A two-electron ZnO quantum dot in a magnetic field

Two electrons move in a continuous plane with ħω₀ = 2 meV of parabolic confinement and a perpendicular field of 10 T. ZnO is modelled by one band with m* = 0.3, dielectric constant 8.5 and |g*| = 2, taking 1 hartree = 27211.4 meV and μ_B = 0.057884 meV/T as exact. Is the ground state a singlet or a triplet?

Bounds on ε, on energies and on the fields at which levels change order are rounded outwards (lower ones down, upper ones up). Percentages come from the printed bounds.

In meV, ½ħω_c = 0.057884 × 10/0.3 = 1.92947, ħω = √(2² + 1.92947²) = 2.77900, and the effective hartree is 27211.4 × 0.3/8.5² = 112.989. So the relative motion is p² + r²/4 + λ/r with λ = √(112.989/2.77900) = 6.37637. If λ/r raises its lowest level of angular momentum m by ε, the energy is 2.77900(2 + m + ε) − 1.92947m, less 2 × 0.057884 × 10 = 1.1577 for the triplets of odd m. Only m ≥ 0 can win.

In the free state, Bazley gives ε ≥ min(λ/⟨r⟩, 2), and first order ε ≤ λ⟨r⟩/(2m + 1). The tangent 1/r ≥ 3/2a − r²/2a³ leaves an oscillator.
m | ⟨r⟩ | Bazley | a | tangent | first order
0 | √(π/2) | 2.000 | 2.4 | 3.9852 + 1(√0.0775 − 1), so 3.263 | 7.992
1 | (3/2)√(π/2) | 2.000 | 2.7 | 3.5424 + 2(√0.3521 − 1), so 2.729 | 3.996
2 | (15/8)√(π/2) | 2.000 | 2.9 | 3.2981 + 3(√0.4771 − 1), so 2.370 | 2.997
3 | (35/16)√(π/2) | 2.000 | 3.2 | 2.9889 + 4(√0.6108 − 1), so 2.115 | 2.498
4 | (315/128)√(π/2) | 2.000 | 3.5 | 2.7327 + 5(√0.7026 − 1), so 1.923 | 2.186

Now let f be that state times n powers of r. Rayleigh–Ritz gives upper bounds, and the inner projection λ/r ≥ λ|g⟩⟨g|r|g⟩⁻¹⟨g|, on the functions g = (free Hamiltonian − energy)f, gives lower ones.
m | at λ = 0 | simple bounds | n = 8
0 | 5.558 | [14.625, 27.768] | [16.52835, 16.52836]
1 | 5.250 | [12.833, 16.355] | [13.99050, 13.99051]
2 | 7.257 | [13.843, 15.586] | [14.59495, 14.59496]
3 | 6.949 | [12.826, 13.891] | [13.35325, 13.35326]
4 | 8.956 | [14.514, 15.032] | [14.69525, 14.69526]
The tangent at a = 3.7 puts m = 5 above 13.580 even with the Zeeman term, and rises by about 0.47 for each further m. So the ground state is the m = 3 triplet, with the m = 2 singlet 1.24169 to 1.24171 meV higher. Of the listed m, the simple bounds would leave m = 1, 2 and 3 open.

The first five m have these energies at other fields, where a higher m may lie lower.
B (T) | ħω | λ | m = 0 | m = 1 | m = 2 | m = 3 | m = 4
0 | √(4 + 0²) = 2.000 | 7.516 | [12.847, 12.848] | [13.199, 13.200] | [14.111, 14.112] | [15.365, 15.366] | [16.824, 16.825]
2.5 | √(4 + 0.4824²) = 2.057 | 7.411 | [13.127, 13.128] | [12.721, 12.722] | [13.473, 13.474] | [13.998, 13.999] | [15.311, 15.312]
5 | √(4 + 0.9647²) = 2.221 | 7.133 | [13.915, 13.916] | [12.777, 12.778] | [13.431, 13.432] | [13.306, 13.307] | [14.562, 14.563]
15 | √(4 + 2.894²) = 3.518 | 5.667 | [19.830, 19.831] | [15.954, 15.955] | [16.639, 16.640] | [14.435, 14.436] | [16.026, 16.027]
20 | √(4 + 3.859²) = 4.346 | 5.099 | [23.374, 23.375] | [18.202, 18.203] | [19.048, 19.049] | [15.967, 15.968] | [17.896, 17.897]
30 | √(4 + 5.788²) = 6.124 | 4.295 | [30.587, 30.588] | [22.913, 22.914] | [24.218, 24.219] | [19.523, 19.524] | [22.261, 22.262]

These selected pairs of levels provably change order:
m | n | between (T) | width/upper end | time
0 and 1 | 2 | not resolved | – | –
0 and 1 | 3 | 0.75 and 3.58 | 79% | 0.41 s
0 and 1 | 4 | 1.142 and 1.163 | 1.8% | 0.25 s
0 and 1 | 6 | 1.15194 and 1.15195 | 0.00087% | 0.18 s
1 and 3 | 8 | 7.07308 and 7.07309 | 0.00014% | 0.26 s